Lowest level of a polyomino of 17 squares with repulsive and attractive walls

· A B C D ·
· E F G H I
J K L M · ·
N O P Q · ·

In the union of these 17 unit squares, a particle has the energy ∫|∇ψ|² + ∮αψ², so that ∂ψ/∂n + αψ = 0 on the boundary. Here α = −1.5 along the right of D; and α = 3 on every other wall. Bound the lowest eigenvalue λ, in the continuum, and decide its sign. Also bound s = ∫ψ² over the wall with α = −1.5, for the normalized ground state.

Bounds are rounded outwards (lower ones down, upper ones up). Gaps and the bounds on s come from the printed numbers.

A constant ψ gives λ ≤ (3×19 − 1.5×1)/17 = 111/34. Along a straight run of squares, the energy per unit probability is at least the lowest level of an interval with the same length and end coefficients.

direction | runs | length | α at the ends | level ≥
along x | ABCD | 4 | −1.5, 3 | −2.250
along x | EFGHI | 5 | 3, 3 | 0.308
along x | JKLM, NOPQ | 4 | 3, 3 | 0.455
along y | AEKO, BFLP, CGMQ | 4 | 3, 3 | 0.455
along y | DH, JN | 2 | 3, 3 | 1.421
along y | I | 1 | 3, 3 | 3.906

No square's two runs are cheaper than A's, so slicing gives λ ≥ −1.795.

From above, try a piecewise bilinear ψ with these corner values:

 ·  1  4  5  3  6  ·
 ·  4 14 16 12  6 −1
 0  6 19 19  7  2  1
 2 10 15 14  4  ·  ·
 1  3  4  4  1  ·  ·

Summed over A to Q, ∫|∇ψ|² = (556 + 676 + 658 + 216 + 876 + 106 + 454 + 304 + 138 + 352 + 550 + 124 + 826 + 282 + 556 + 664 + 556)/6 = 3947/3 and ∫ψ² = (1456 + 3760 + 3244 + 1728 + 4596 + 10456 + 6772 + 1792 + 204 + 904 + 5884 + 10162 + 4768 + 708 + 2578 + 3412 + 1456)/36 = 15970/9. The integral of ψ² is 36 where α = −1.5 and 677/3 where α = 3. So λ ≤ 8724/7985 ≤ 1.093.

Hersch's method gives each shared edge its own number p, and adds p∫ψ² over that edge to the energy on one side and −p∫ψ² on the other, which changes nothing in total. Each square then separates into intervals with these Robin coefficients at their ends (α at walls), and λ is at least the lowest square's level. The table gives each interval's two coefficients and its ground state, with rounded constants and coordinates measured within the square, and adds up the exact levels, each rounded down.

square | x ends: ground state | y ends: ground state | level ≥
A | (3, −0.8): sinh(0.340x + 0.11) | (−0.4, 3): sin(0.856(1−y) + 0.28) | −0.116 + 0.732 = 0.616
B | (0.8, −0.7): sinh(0.668x + 1.2) | (−0.3, 3): sin(0.958(1−y) + 0.31) | −0.446 + 0.918 = 0.472
C | (0.7, −0.8): cosh(0.826x + 1.2) | (−0.1, 3): sin(1.12(1−y) + 0.36) | −0.682 + 1.262 = 0.580
D | (0.8, −1.5): cosh(1.54x + 0.57) | (1.2, 3): sin(1.68(1−y) + 0.51) | −2.385 + 2.823 = 0.438
E | (3, −0.7): sin(0.336x + 0.11) | (0, 0.4): cos(0.593y) | 0.112 + 0.351 = 0.463
F | (0.7, −0.4): sin(0.135x + 0.19) | (0.2, 0.3): cos(0.691y − 0.28) | 0.018 + 0.477 = 0.495
G | (0.4, −0.6): cosh(0.686x + 0.67) | (1.1, 0.1): cos(0.958y − 0.85) | −0.471 + 0.918 = 0.447
H | (0.6, 1.8): cos(1.35x − 0.42) | (3, −1.2): sinh(1.07y + 0.37) | 1.815 − 1.156 = 0.659
I | (−1.8, 3): sinh(1.77(1−x) + 0.68) | (3, 3): sin(1.98y + 0.58) | −3.146 + 3.906 = 0.760
J | (3, −1.3): sinh(1.20x + 0.43) | (0.4, 3): sin(1.41(1−y) + 0.44) | −1.449 + 1.983 = 0.534
K | (1.3, −0.5): sin(0.344x + 0.26) | (0.5, 0): cos(0.653(1−y)) | 0.118 + 0.426 = 0.544
L | (0.5, −0.2): cos(0.426x − 0.86) | (0.8, −0.2): cos(0.604y − 0.92) | 0.181 + 0.365 = 0.546
M | (0.2, 3): sin(1.31(1−x) + 0.41) | (0.9, −1.1): cosh(1.13y + 1.1) | 1.717 − 1.269 = 0.448
N | (3, −0.8): sinh(0.340x + 0.11) | (3, −0.4): sin(0.856y + 0.28) | −0.116 + 0.732 = 0.616
O | (0.8, −0.4): sin(0.266x + 0.32) | (3, −0.5): sin(0.732y + 0.24) | 0.070 + 0.536 = 0.606
P | (0.4, 0.3): cos(0.812x − 0.46) | (3, −0.8): sinh(0.340y + 0.11) | 0.659 − 0.116 = 0.543
Q | (−0.3, 3): sin(0.958(1−x) + 0.31) | (3, −0.9): sinh(0.597y + 0.20) | 0.918 − 0.357 = 0.561

Hence λ ≥ 0.438, set by D. Subdividing tightens this. Each row below uses the optimal p on its grid for the lower bound, and Rayleigh–Ritz with piecewise biquadratic functions for the upper one. The best trial state's kinetic energy is 1.62. Graded parts grow as 1:3:5:… from both ends.

parts per side | numbers p | functions | lower | upper | gap/kinetic energy | time
1 | 24 | 89 | 0.498 | 0.877 | 23% | 7 ms
2 equal | 116 | 313 | 0.656 | 0.831 | 11% | 10 ms
4 graded | 504 | 1169 | 0.755 | 0.803 | 3.0% | 40 ms
8 graded | 2096 | 4513 | 0.784 | 0.797 | 0.80% | 0.1 s
16 graded | 8544 | 17729 | 0.7928 | 0.7960 | 0.20% | 0.7 s

The attraction is too weak to pull λ below zero, which the printed certificate is the first to prove.

If α = −1.5 is changed to β, the old ground state shows that the new level is at most 0.7960 + (β + 1.5)s.

β | lower | upper | hence
−2.25 | −1.090 | −1.075 | s ≤ 2.52
−1.65 | 0.5839 | 0.5924 | s ≤ 1.42
−1.35 | 0.9002 | 0.9033 | s ≥ 0.694
−0.75 | 1.0038 | 1.0045 | s ≥ 0.277

The best biquadratic trial state has s = 1.01.